When does a Dirac level dive? Critical couplings of a uniform ball of charge in two dimensions

In the continuum in two dimensions (ħ = c = 1, unit mass), the radial Dirac equations are G′ + κG/r = (1 + E − V)F and F′ − κF/r = (1 − E + V)G. Here V = −ζf, with f = (3 − r²/0.0016)/0.08 for r < 0.04 and 1/r beyond. For κ = −1/2, 1/2 and −3/2, bound the ζ at which the lowest level reaches the lower continuum, E = −1. Errors are relative to that ζ.

Bounds are rounded outwards (lower ones down, upper ones up). Errors come from the printed numbers.

At E = −1, eliminating F leaves the form ∫[(G′ + κG/r)²/(ζf) + (2 − ζf)G²] dr, which is positive until the level dives. Completing the square with any y(r) gives ζ ≥ inf L, where L = (2 + y′ − 2κy/r)/((1 + y²)f). Setting the form to zero for a trial G, with averages in G², gives ζ ≤ (1 + √(1 + PK))/P, with P = ⟨f⟩ and K = ⟨(G′/G + κ/r)²/f⟩. From a simple start, and with coefficients from convex optimization, each step adds the term that does best and can be rounded and proved in interval arithmetic, with near ties going to the shorter formula. A few of the others, picked by rank, are compared with it, using unrounded and uncertified optima. The tables give L at a few radii, the lower bound's error, and the time to round and prove it. Errors are measured from the middle of a validated node count's interval.

Take κ = −1/2.
1. With y = 0.9, L = (2 + 0.9/r)/(1.81f) ≥ 0.54, tightest at r ≈ 0.039.
2. Adding 1/(0.1 + r) removes 81% of the error. That gain would be 95% as large with ln(1 + 100r) and 48% with r/(0.25 + r²). With y = 1.95 − 0.195/(0.1 + r), y′ + y/r = 1.95/r − 1.95/(r(1 + 10r)²) and L ≥ 0.773, tightest at r ≈ 0.034 and 0.32.
3. Adding r e^(−100r) removes 34% of the error. That gain would be 73% as large with e^(−10r) and 2.6% with r/(0.5 + r). With y = 1.7 − 0.15/(0.1 + r) − 42r e^(−100r), y′ + y/r = 1.7/r − 1.5/(r(1 + 10r)²) + 84(50r − 1)e^(−100r) and L ≥ 0.792, tightest at r ≈ 0.039 and 0.21.
4. Adding r e^(−5r) removes 35% of the error. That gain would be 89% as large with e^(−10r) and 7.7% with e^(−200r). With y = 2.2 − 0.203/(0.1 + r) − 40r e^(−100r) − 3.3r e^(−5r), y′ + y/r = 2.2/r − 2.03/(r(1 + 10r)²) + 80(50r − 1)e^(−100r) + 3.3(5r − 2)e^(−5r) and L ≥ 0.805, tightest at r ≈ 0.0059, 0.039, 0.17 and 0.53.
A node count gives 0.8287 < ζ < 0.8288.
step | L(0.007) | L(0.03) | L(0.088) | L(0.28) | L(1) | error | time
1 | 1.944 | 0.580 | 0.594 | 0.807 | 1.602 | 35% | 10 ms
2 | 0.988 | 0.779 | 0.859 | 0.775 | 0.950 | 6.7% | 60 ms
3 | 0.805 | 0.829 | 0.803 | 0.797 | 1.070 | 4.4% | 0.1 s
4 | 0.816 | 0.845 | 0.809 | 0.809 | 0.855 | 2.9% | 0.1 s
G = √r e^(−6.9r) has P ≈ 11.3198 and K = ⟨6.9²/f⟩ ≈ 6.93322, so ζ ≤ 0.876 (5.7%). G = √r e^(−4√r) has P ≈ 8.13750 and K = ⟨(2/√r)²/f⟩ ≈ 4.27719, so ζ ≤ 0.859 (3.7%).

Take κ = 1/2.
1. With y = −0.9, L = (2 + 0.9/r)/(1.81f) ≥ 0.54, tightest at r ≈ 0.039.
2. Adding 1/√r removes 74% of the error. That gain would be 99% as large with 1/r. With y = 0.6 − 0.34/√r, y′ − y/r = −0.6/r + 0.51/r^(3/2) and L ≥ 0.9, tightest at r ≈ 0.035 and 0.23.
3. Adding r/√(0.01 + r²) removes 67% of the error. That gain would be 92% as large with r/(0.0004 + r²). With y = 3 − 0.72/√r − 1.68r/√(0.01 + r²), y′ − y/r = −3/r + 1.08/r^(3/2) + 1.68r²/(0.01 + r²)^(3/2) and L ≥ 0.985, tightest at r ≈ 0.027, 0.12 and 0.40.
A node count gives 1.0265 < ζ < 1.0266.
step | L(0.006) | L(0.025) | L(0.067) | L(0.21) | L(0.9) | error | time
1 | 2.26 | 0.64 | 0.57 | 0.73 | 1.49 | 47% | 7 ms
2 | 1.75 | 0.96 | 1.00 | 0.91 | 1.64 | 12% | 60 ms
3 | 1.171 | 0.988 | 1.054 | 1.005 | 1.197 | 4.0% | 0.1 s
G = r^(3/2) e^(−13r) has P ≈ 8.54539 and K = ⟨(2/r − 13)²/f⟩ ≈ 9.41261, so ζ ≤ 1.18 (15%). G = r² e^(−12r^(1/3)) has P ≈ 6.16090 and K = ⟨(2.5/r − 4/r^(2/3))²/f⟩ ≈ 4.63988, so ζ ≤ 1.046 (1.9%).

Take κ = −3/2.
1. With y = 1, L = (2 + 3/r)/(2f) ≥ 1.53, tightest at r ≈ 0.040.
2. Adding 1/(0.05 + r) removes 76% of the error. That gain would be 90% as large with e^(−20r). With y = 1.56 − 0.077/(0.05 + r), y′ + 3y/r = 4.68/r − 1.54(3 + 40r)/(r(1 + 20r)²) and L ≥ 1.712, tightest at r ≈ 0.038 and 0.23.
3. Adding r e^(−100r) removes 41% of the error. That gain would be 65% as large with r/(0.0001 + r²). With y = 1.4 − 0.0617/(0.05 + r) − 55r e^(−100r), y′ + 3y/r = 4.2/r − 1.234(3 + 40r)/(r(1 + 20r)²) + 220(25r − 1)e^(−100r) and L ≥ 1.736, tightest at r ≈ 0.039 and 0.15.
A node count gives 1.7701 < ζ < 1.7702.
step | L(0.02) | L(0.042) | L(0.095) | L(0.23) | L(0.7) | error | time
1 | 2.21 | 1.54 | 1.59 | 1.73 | 2.20 | 14% | 9 ms
2 | 2.082 | 1.731 | 1.761 | 1.713 | 1.878 | 3.3% | 70 ms
3 | 1.983 | 1.744 | 1.742 | 1.748 | 1.984 | 1.9% | 90 ms
G = r^(3/2) e^(−19r) has P ≈ 12.2248 and K = ⟨19²/f⟩ ≈ 38.0881, so ζ ≤ 1.849 (4.5%). G = r^(5/2) e^(−17r^(1/3)) has P ≈ 9.25860 and K = ⟨(1/r − 17/(3r^(2/3)))²/f⟩ ≈ 25.8212, so ζ ≤ 1.782 (0.67%).

The local and trial bounds alone prove that κ = −1/2 dives before κ = 1/2, and prove that κ = 1/2 dives before κ = −3/2.